Envelope bounds from Coulomb and oscillator tangents

(a) A particle in three dimensions has H = −∇² + V with V = √(r² + 1)/2 (ħ²/2m = 1). E(n, ℓ) is the level with n radial nodes and angular momentum ℓ. Enclose E(0, 0), E(0, 1) and E(1, 0).
(b) As in (a), with V = √(r² + 1).
(c) As in (a), with V = 2√(r² + 1).

Bounds are rounded outwards (lower ones down, upper ones up). Percentage gaps come from the rounded numbers as printed.

(a) Here V′ = r/(2√(r² + 1)), and
  (r²V′)′ = r²(2r² + 3)/(2(r² + 1)^(3/2)) ≥ 0
  (V′/r)′ = −r/(2(r² + 1)^(3/2)) ≤ 0
So V is convex in −1/r and concave in r². It lies above each tangent A − Z/r, with levels A − Z²/(2n + 2ℓ + 2)², and below each tangent B + ω²r², with levels B + ω(4n + 2ℓ + 3).

E(0, 0). The best Coulomb contact solves r³V′ = 2, near r = 1.67. At r = 5/3, Z = r²V′ = 125√34/612 and A = V + rV′ = 59√34/204, so E ≥ 59√34/204 − (125√34/1224)² > 1.33. For the oscillator r³V′ = 9/2 near 2.15. At r = 2, ω² = V′/(2r) = √5/20 and B = V − rV′/2 = 3√5/10, so E ≤ 3√5/10 + 3√(√5/20) < 1.68.

E(0, 1). The best Coulomb contact solves r³V′ = 8, near r = 2.58. At r = 5/2, Z = r²V′ = 125√29/232 and A = V + rV′ = 27√29/58, so E ≥ 27√29/58 − (125√29/928)² > 1.98. For the oscillator r³V′ = 25/2 near 2.98. At r = 3, ω² = V′/(2r) = √10/40 and B = V − rV′/2 = 11√10/40, so E ≤ 11√10/40 + 5√(√10/40) < 2.28.

E(1, 0). The best Coulomb contact solves r³V′ = 8, near r = 2.58. At r = 5/2, Z = r²V′ = 125√29/232 and A = V + rV′ = 27√29/58, so E ≥ 27√29/58 − (125√29/928)² > 1.98. For the oscillator r³V′ = 49/2 near 3.70. At r = 4, ω² = V′/(2r) = √17/68 and B = V − rV′/2 = 9√17/34, so E ≤ 9√17/34 + 7√(√17/68) < 2.82.

The bounds, and their gap as a share of the state's kinetic energy, are
level | lower | upper | numerical (uncertified) | kinetic energy (uncertified) | gap
E(0, 0) | 1.33 | 1.68 | 1.610 | 0.456 | 77%
E(0, 1) | 1.98 | 2.28 | 2.212 | 0.678 | 44%
E(1, 0) | 1.98 | 2.82 | 2.671 | 0.833 | 101%

(b) Here V′ = r/√(r² + 1), and
  (r²V′)′ = r²(2r² + 3)/(r² + 1)^(3/2) ≥ 0
  (V′/r)′ = −r/(r² + 1)^(3/2) ≤ 0
So V is convex in −1/r and concave in r².

E(0, 0). The best Coulomb contact solves r³V′ = 2, near r = 1.35. At r = 4/3, Z = r²V′ = 64/45 and A = V + rV′ = 41/15, so E ≥ 41/15 − (32/45)² = 4511/2025 > 2.22. For the oscillator r³V′ = 9/2 near 1.73. At r = 5/3, ω² = V′/(2r) = 3√34/68 and B = V − rV′/2 = 43√34/204, so E ≤ 43√34/204 + 3√(3√34/68) < 2.76.

E(0, 1). The best Coulomb contact solves r³V′ = 8, near r = 2.07. At r = 2, Z = r²V′ = 8√5/5 and A = V + rV′ = 9√5/5, so E ≥ 9√5/5 − (2√5/5)² = 9√5/5 − 4/5 > 3.22. For the oscillator r³V′ = 25/2 near 2.38. At r = 5/2, ω² = V′/(2r) = √29/29 and B = V − rV′/2 = 33√29/116, so E ≤ 33√29/116 + 5√(√29/29) < 3.69.

E(1, 0). The best Coulomb contact solves r³V′ = 8, near r = 2.07. At r = 2, Z = r²V′ = 8√5/5 and A = V + rV′ = 9√5/5, so E ≥ 9√5/5 − (2√5/5)² = 9√5/5 − 4/5 > 3.22. For the oscillator r³V′ = 49/2 near 2.96. At r = 3, ω² = V′/(2r) = √10/20 and B = V − rV′/2 = 11√10/20, so E ≤ 11√10/20 + 7√(√10/20) < 4.53.

The bounds, and their gap as a share of the state's kinetic energy, are
level | lower | upper | numerical (uncertified) | kinetic energy (uncertified) | gap
E(0, 0) | 2.22 | 2.76 | 2.664 | 0.702 | 77%
E(0, 1) | 3.22 | 3.69 | 3.593 | 1.06 | 44%
E(1, 0) | 3.22 | 4.53 | 4.318 | 1.30 | 101%

(c) Here V′ = 2r/√(r² + 1), and
  (r²V′)′ = 2r²(2r² + 3)/(r² + 1)^(3/2) ≥ 0
  (V′/r)′ = −2r/(r² + 1)^(3/2) ≤ 0
So V is convex in −1/r and concave in r².

E(0, 0). The best Coulomb contact solves r³V′ = 2, near r = 1.10. At r = 7/6, Z = r²V′ = 343√85/1530 and A = V + rV′ = 134√85/255, so E ≥ 134√85/255 − (343√85/3060)² > 3.77. For the oscillator r³V′ = 9/2 near 1.40. At r = 3/2, ω² = V′/(2r) = 2√13/13 and B = V − rV′/2 = 17√13/26, so E ≤ 17√13/26 + 3√(2√13/13) < 4.60.

E(0, 1). The best Coulomb contact solves r³V′ = 8, near r = 1.67. At r = 5/3, Z = r²V′ = 125√34/153 and A = V + rV′ = 59√34/51, so E ≥ 59√34/51 − (125√34/612)² > 5.32. For the oscillator r³V′ = 25/2 near 1.92. At r = 2, ω² = V′/(2r) = √5/5 and B = V − rV′/2 = 6√5/5, so E ≤ 6√5/5 + 5√(√5/5) = 5^(3/4) + 6√5/5 < 6.03.

E(1, 0). The best Coulomb contact solves r³V′ = 8, near r = 1.67. At r = 3/2, Z = r²V′ = 27√13/26 and A = V + rV′ = 22√13/13, so E ≥ 22√13/13 − (27√13/104)² > 5.22. For the oscillator r³V′ = 49/2 near 2.37. At r = 5/2, ω² = V′/(2r) = 2√29/29 and B = V − rV′/2 = 33√29/58, so E ≤ 33√29/58 + 7√(2√29/29) < 7.33.

The bounds, and their gap as a share of the state's kinetic energy, are
level | lower | upper | numerical (uncertified) | kinetic energy (uncertified) | gap
E(0, 0) | 3.77 | 4.60 | 4.474 | 1.07 | 78%
E(0, 1) | 5.32 | 6.03 | 5.895 | 1.63 | 44%
E(1, 0) | 5.22 | 7.33 | 7.035 | 2.03 | 104%